A sum of squares for the transverse-field Ising model on an infinite chain with bonds up to third neighbours

Each site has a spin ½ with Pauli matrices X, Y, Z, and a string is a product of these. H is the sum of h over all shifts of the site numbers. Enclose the ground-state energy per site, e₀, for
  (a) h = −4Z₁Z₂ − 4Z₁Z₃ − Z₁Z₄ − X₁
  (b) h = −2Z₁Z₂ − Z₁Z₃ − Z₁Z₄ − 5X₁

Bounds are rounded outwards (lower ones down, upper ones up). Unless stated otherwise, percentages come from the rounded numbers as printed.

(a) Giving each term its own lowest eigenvalue, e₀ ≥ −10. The aim is to write the energy as a constant plus squares A†A, whose means cannot be negative. H is unchanged by shifts. Average the ground state over them, and write ≃ between operators that then have equal means. In A†A, two strings with real coefficients leave a cross term only if they commute, and a relative factor i reverses that. Take
  A₁ = 4Z₁Z₂ + 6Z₁Z₃ − 10Z₁Z₄ + iZ₁Y₄
    A₁†A₁ = 153 + 48Z₂Z₃ − 80Z₂Z₄ − 120Z₃Z₄ − 20X₄ ≃ 153 − 72Z₁Z₂ − 80Z₁Z₃ − 20X₁
Let W = A₁†A₁, and compare it with the energy term by term:
operator | coefficient in W | in 20h
Z₁Z₂ | −72 | −80
Z₁Z₃ | −80 | −80
Z₁Z₄ | 0 | −20
X₁ | −20 | −20
1 | 153 | 0
So 20h ≃ W − 153 − 8Z₁Z₂ − 20Z₁Z₄. As ⟨W⟩ ≥ 0 and no string's mean exceeds 1 in size, e₀ ≥ (−153 − 8 − 20)/20 = −9.05.

For an upper bound, take the uniform mixture with Z₁Z₂ = Z₁Z₃ = 1, repeated every two sites. Only products of the fixed strings have nonzero means, so ⟨Z₁Z₄⟩ = ⟨Z₂Z₃⟩ = ⟨Z₂Z₄⟩ = ⟨Z₂Z₅⟩ = 1, ⟨X₁⟩ = ⟨X₂⟩ = 0. The terms of h and of its shift by 1 give e₀ ≤ [−4 − 4 − 1 − 4 − 4 − 1]/2 = −9.

Hence −9.05 ≤ e₀ ≤ −9, a gap of 0.56% of the trial energy's depth below the spectrum's mean (at 0). A ring of 12 sites gives −9.028 (uncertified).

(b) Term by term, e₀ ≥ −9. Average as before. Take
  A₁ = 8 − 6Z₁Z₂ − Z₁Z₄ − 7X₁ + 3iZ₁Y₂ + iY₂Z₄ + iY₂Z₅ − Z₁Z₅
    A₁†A₁ = 162 − 96Z₁Z₂ − 10Z₁Z₄ − 112X₁ − 10Z₁Z₅ + 12Z₂Z₄ − 36X₂ − 12Z₁X₂Z₄ − 12Z₁X₂Z₅ + 12Z₂Z₅ + 4Z₄Z₅ − 42Y₁Y₂ ≃ 162 − 92Z₁Z₂ + 2Z₁Z₄ − 148X₁ − 10Z₁Z₅ + 12Z₁Z₃ − 12Z₁X₂Z₄ − 12Z₁X₂Z₅ − 42Y₁Y₂
  A₂ = 5 − Z₁Z₂ − 7X₂ − iZ₁Y₂ − iZ₂Y₃ − 2iY₂Z₄ − 2iY₂Z₅
    A₂†A₂ = 85 − 24Z₁Z₂ − 68X₂ + 4Z₁X₂Z₄ + 4Z₁X₂Z₅ + 14Y₂Y₃ − 28Z₂Z₄ − 28Z₂Z₅ + 4Z₁Z₄ + 4Z₁Z₅ + 8Z₄Z₅ ≃ 85 − 16Z₁Z₂ − 68X₁ + 4Z₁X₂Z₄ + 4Z₁X₂Z₅ + 14Y₁Y₂ − 28Z₁Z₃ − 24Z₁Z₄ + 4Z₁Z₅
Let W = A₁†A₁ + 3A₂†A₂:
operator | in W | in 72h
Z₁Z₂ | −92 + 3·(−16) = −140 | −144
Z₁Z₃ | 12 + 3·(−28) = −72 | −72
Z₁Z₄ | 2 + 3·(−24) = −70 | −72
X₁ | −148 + 3·(−68) = −352 | −360
Z₁Z₅ | −10 + 3·4 = 2 | 0
Z₁X₂Z₄ | −12 + 3·4 = 0 | 0
Z₁X₂Z₅ | −12 + 3·4 = 0 | 0
Y₁Y₂ | −42 + 3·14 = 0 | 0
1 | 162 + 3·85 = 417 | 0
So 72h ≃ W − 417 − 4Z₁Z₂ − 2Z₁Z₄ − 8X₁ − 2Z₁Z₅. Thus e₀ ≥ (−417 − 4 − 2 − 8 − 2)/72 = −433/72 ≥ −6.0139.

For an upper bound, take the state (unnormalized, with Z = 1 on ↑), repeated every two sites:
  |↑↑⟩ + 2|↑↓⟩ + 2|↓↑⟩ + 6|↓↓⟩ on sites 1 and 2, with ⟨X₁⟩ = ⟨X₂⟩ = 28/45, ⟨Z₁⟩ = ⟨Z₂⟩ = −7/9, ⟨Z₁Z₂⟩ = 29/45
A term's mean is the product of its parts' means in the blocks. The terms of h and of its shift by 1 give e₀ ≤ [−2·(29/45) − (−7/9)·(−7/9) − (−7/9)·(−7/9) − 5·(28/45) − 2·(−7/9)·(−7/9) − (−7/9)·(−7/9) − (−7/9)·(−7/9) − 5·(28/45)]/2 = −752/135 ≤ −5.5703.

Hence −6.0139 ≤ e₀ ≤ −5.5703, a gap of 8.0% of the trial energy's depth below the spectrum's mean (at 0). A ring of 12 sites gives −5.643. Of the unrounded lower bound's slack in that ring, in shares rounded to add up, the squares in turn hold 28%, 49%, and the leftover terms 23%.